The saturation field of a Heisenberg magnet on a sawtooth ring of three triangles

Site i has spin sᵢ and spin vector Sᵢ (ħ = 1). When −BΣᵢ Sᵢᶻ is added, the fully polarized state is a ground state exactly when B ≥ B*. Enclose B* for
  (a) H = 2S₁·S₂ + 3S₁·S₃ + 3S₁·S₅ + 2S₁·S₆ + 2S₂·S₃ + 4S₃·S₄ + 2S₃·S₅ + 4S₄·S₅ + 2S₅·S₆, with all spins 1
  (b) H = 4S₁·S₂ + S₁·S₃ + S₁·S₅ + 4S₁·S₆ + 4S₂·S₃ + 4S₃·S₄ + S₃·S₅ + 4S₄·S₅ + 4S₅·S₆, with all spins 1

(a) Put nᵢ = sᵢ − Sᵢᶻ ≥ 0 and let J be the couplings. Counted from the polarized state, the energy is Σ Jnᵢnⱼ + Σ (B − Σⱼ Jsⱼ)nᵢ plus the transverse exchange. With |A|² = A†A, that exchange is the cross part of W/2, where
  W = 2|S₃⁺ + 2S₄⁺ + S₅⁺|² + (1/3)|3S₁⁺ + 2S₂⁺ + 3S₃⁺|² + (32/3)|S₂⁺|² + (1/3)|3S₁⁺ + 3S₅⁺ + 2S₆⁺|² + (32/3)|S₆⁺|².
The rest of W is Σ κᵢSᵢ⁻Sᵢ⁺, and Sᵢ⁻Sᵢ⁺ = nᵢ(2sᵢ + 1 − nᵢ) ≤ 2sᵢnᵢ. Both W and Σ Jnᵢnⱼ are nonnegative and can be dropped. So no number of flips lowers the energy once B ≥ Σⱼ Jsⱼ + κᵢsᵢ at every site:
site | Σⱼ Jsⱼ | κᵢ | field
1 | 10 | 3 + 3 = 6 | 16
2 | 4 | 4/3 + 32/3 = 12 | 16
3 | 11 | 2 + 3 = 5 | 16
4 | 8 | 8 | 16
5 | 11 | 2 + 3 = 5 | 16
6 | 4 | 4/3 + 32/3 = 12 | 16
So B* ≤ 16.

One magnon, made by Σ uᵢSᵢ⁻, lowers the energy if B < Σ Jsᵢsⱼ(uᵢ − uⱼ)²/Σ sᵢuᵢ². With u = (1, 0, −1, 1, −1, 0),
  B* ≥ [8·1² + 14·2²]/[4·1²] = 16. The bounds meet, so B* = 16.

(b) Now
  W = 2|S₁⁺ + 2S₂⁺ + S₃⁺|² + 2|S₃⁺ + 2S₄⁺ + S₅⁺|² + (1/2)|−S₁⁺ + 2S₃⁺ − S₅⁺|² + 2|S₁⁺ + S₅⁺ + 2S₆⁺|² + (3/2)|S₁⁺ − S₅⁺|².
It is enough that B reach these fields:
site | Σⱼ Jsⱼ | κᵢ | field
1 | 10 | 2 + 1/2 + 2 + 3/2 = 6 | 16
2 | 8 | 8 | 16
3 | 10 | 2 + 2 + 2 = 6 | 16
4 | 8 | 8 | 16
5 | 10 | 2 + 1/2 + 2 + 3/2 = 6 | 16
6 | 8 | 8 | 16
So B* ≤ 16.

With u = (1, −1, 1, −1, 1, −1),
  B* ≥ [24·2²]/[6·1²] = 16. The bounds meet, so B* = 16.